Barta's bound for the Heisenberg model on a 15-site fragment of the square lattice

For 15 spins 1/2, H = Σ Sᵢ·Sⱼ over 22 bonds: 1–2, 1–5, 2–3, 2–6, 3–4, 3–7, 4–8, 5–6, 5–9, 6–7, 6–10, 7–8, 7–11, 8–12, 9–10, 9–13, 10–11, 10–14, 11–12, 11–15, 13–14, 14–15. Bound the lowest energy E with total Sᶻ = 1/2, and the step from E to the lowest energy with Sᶻ = 3/2.

Bounds are rounded outwards (lower ones down, upper ones up) unless marked “about”. Errors and the step's range come from the printed bounds.

Rotating the sublattice {1,3,6,8,9,11,14} by π about z (Marshall) makes every exchange element −1/2, so E ≥ min Hψ/ψ for any ψ > 0 on the 6435 configurations with 7 spins down. By Lieb–Mattis the ground state has spin (8 − 7)/2 = 1/2, so E is its energy. If a counts antiparallel bonds, ψ = 1 has Hψ/ψ = 5.5 − a. As a is at most 22 and averages 22×2×7×8/(15×14) = 176/15, −16.5 ≤ E ≤ −6.233.

Take ψ = tᵃ with t = 1.27. Exchanging an antiparallel bond's spins adds −½t^(the change in a) to the diagonal energy. The worst configuration at each a:
a | configurations | down spins of the worst | Hψ/ψ
22 | 1 | {1,3,6,8,9,11,14} | −5.5 − ½(8t⁻³ + 4t⁻⁴ + 6t⁻⁵ + 4t⁻⁶) ≥ −9.607
20 | 4 | {2,4,5,7,10,12,13} | −4.5 − ½(t⁻¹ + t⁻² + 7t⁻³ + 4t⁻⁴ + 5t⁻⁵ + 2t⁻⁶) ≥ −8.677
19 | 12 | {2,4,5,7,10,12,14} | −4 − ½(2t + t⁻¹ + 3t⁻² + 5t⁻³ + 3t⁻⁴ + 4t⁻⁵ + t⁻⁶) ≥ −9.116
18 | 27 | {2,3,5,8,9,11,14} | −3.5 − ½(2t + 6t⁻¹ + 6t⁻³ + 4t⁻⁴) ≥ −9.366
17 | 86 | {2,5,7,8,9,11,14} | −3 − ½(2t + 1 + 5t⁻¹ + 4t⁻² + 5t⁻³) ≥ −9.199
16 | 164 | {1,3,7,8,9,11,14} | −2.5 − ½(t⁶ + 1 + 5t⁻¹ + 4t⁻² + 5t⁻³) ≥ −9.527
15 | 346 | {4,5,6,7,12,13,15} | −2 − ½(t⁴ + t³ + t + 1 + 5t⁻¹ + 3t⁻² + 3t⁻³) ≥ −9.091
14 | 670 | {1,3,7,8,9,10,14} | −1.5 − ½(4t² + 2t + 2 + 6t⁻¹) ≥ −9.359
13 | 930 | {2,4,5,6,10,12,14} | −1 − ½(t⁶ + t² + 3t + 3 + 5t⁻¹) ≥ −9.278
12 | 1164 | {2,4,6,8,9,10,14} | −0.5 − ½(t⁶ + t² + 6t + 2 + 2t⁻¹) ≥ −9.002
11 | 1216 | {4…8,10,14} | −½(t⁵ + t³ + 2t² + 6t + 1) ≥ −8.600
10 | 873 | {4,5,6,7,9,10,11} | 0.5 − ½(2t⁵ + 2t³ + 2t² + 2t + 2t⁻¹) ≥ −8.523
9 | 534 | {5…11} | 1 − ½(3t⁵ + 2t³ + t² + t + 1 + t⁻¹) ≥ −8.340
8 | 261 | {5,6,7,9,10,11,12} | 1.5 − ½(2t⁵ + t⁴ + 3t³ + 2t) ≥ −7.448
7 | 106 | {1,4,5,8,9,12,13} | 2 − ½(3t⁵ + t⁴ + 3t³) ≥ −7.330
6 | 29 | {1…5,9,13} | 2.5 − ½(2t⁵ + 4t³) ≥ −4.901
5 | 10 | {1…7} | 3 − ½(t⁶ + 2t⁴ + 2t) ≥ −2.970
4 | 2 | {3,4,7,8,11,12,15} | 3.5 − ½(2t⁶ + t⁴ + t³) ≥ −3.021
So E ≥ −9.607. Raising t worsens the row a = 16, and lowering it a = 22. Numerically, those values of a hold 11% and 12% of the true state's weight.

For comparison, H is the sum of the stars of 2, 3 and 4 bonds around {1,3,6,8,9,11,14}, with the minima −(2 + 2)/4, −(3 + 2)/4 and −(4 + 2)/4, so E ≥ −1 − 4×1.25 − 2×1.5 = −9.

The eigenvector certifies −8.34418 ≤ E ≤ −8.34417. Barta's and Rayleigh's bounds, each optimized, with parameters counted after symmetry and errors relative to that upper end:
  tᵃ (1 parameter): −9.545 (14%) and −7.974 (4.4%)
  a factor per bond and site (19 parameters, 0.1 s): −9.025 (8.2%) and −8.107 (2.8%)
  + pairs at distance 2 (37 parameters, 0.3 s): −8.884 (6.5%) and −8.227 (1.4%)
  + all pairs (56 parameters, 0.8 s): −8.719 (4.5%) and −8.275 (0.83%)
Rayleigh's best t is about 1.394, and at its unrounded value Barta's bound is about −12.1.

With 6 spins down, such functions give [−8.068, −7.624]. So by them alone the step lies between −8.068 + 8.275 = 0.207 and −7.624 + 8.719 = 1.095. That sector's eigenvector certifies [−7.66202, −7.66201], and the two eigenvectors narrow the difference to [0.68215, 0.68217].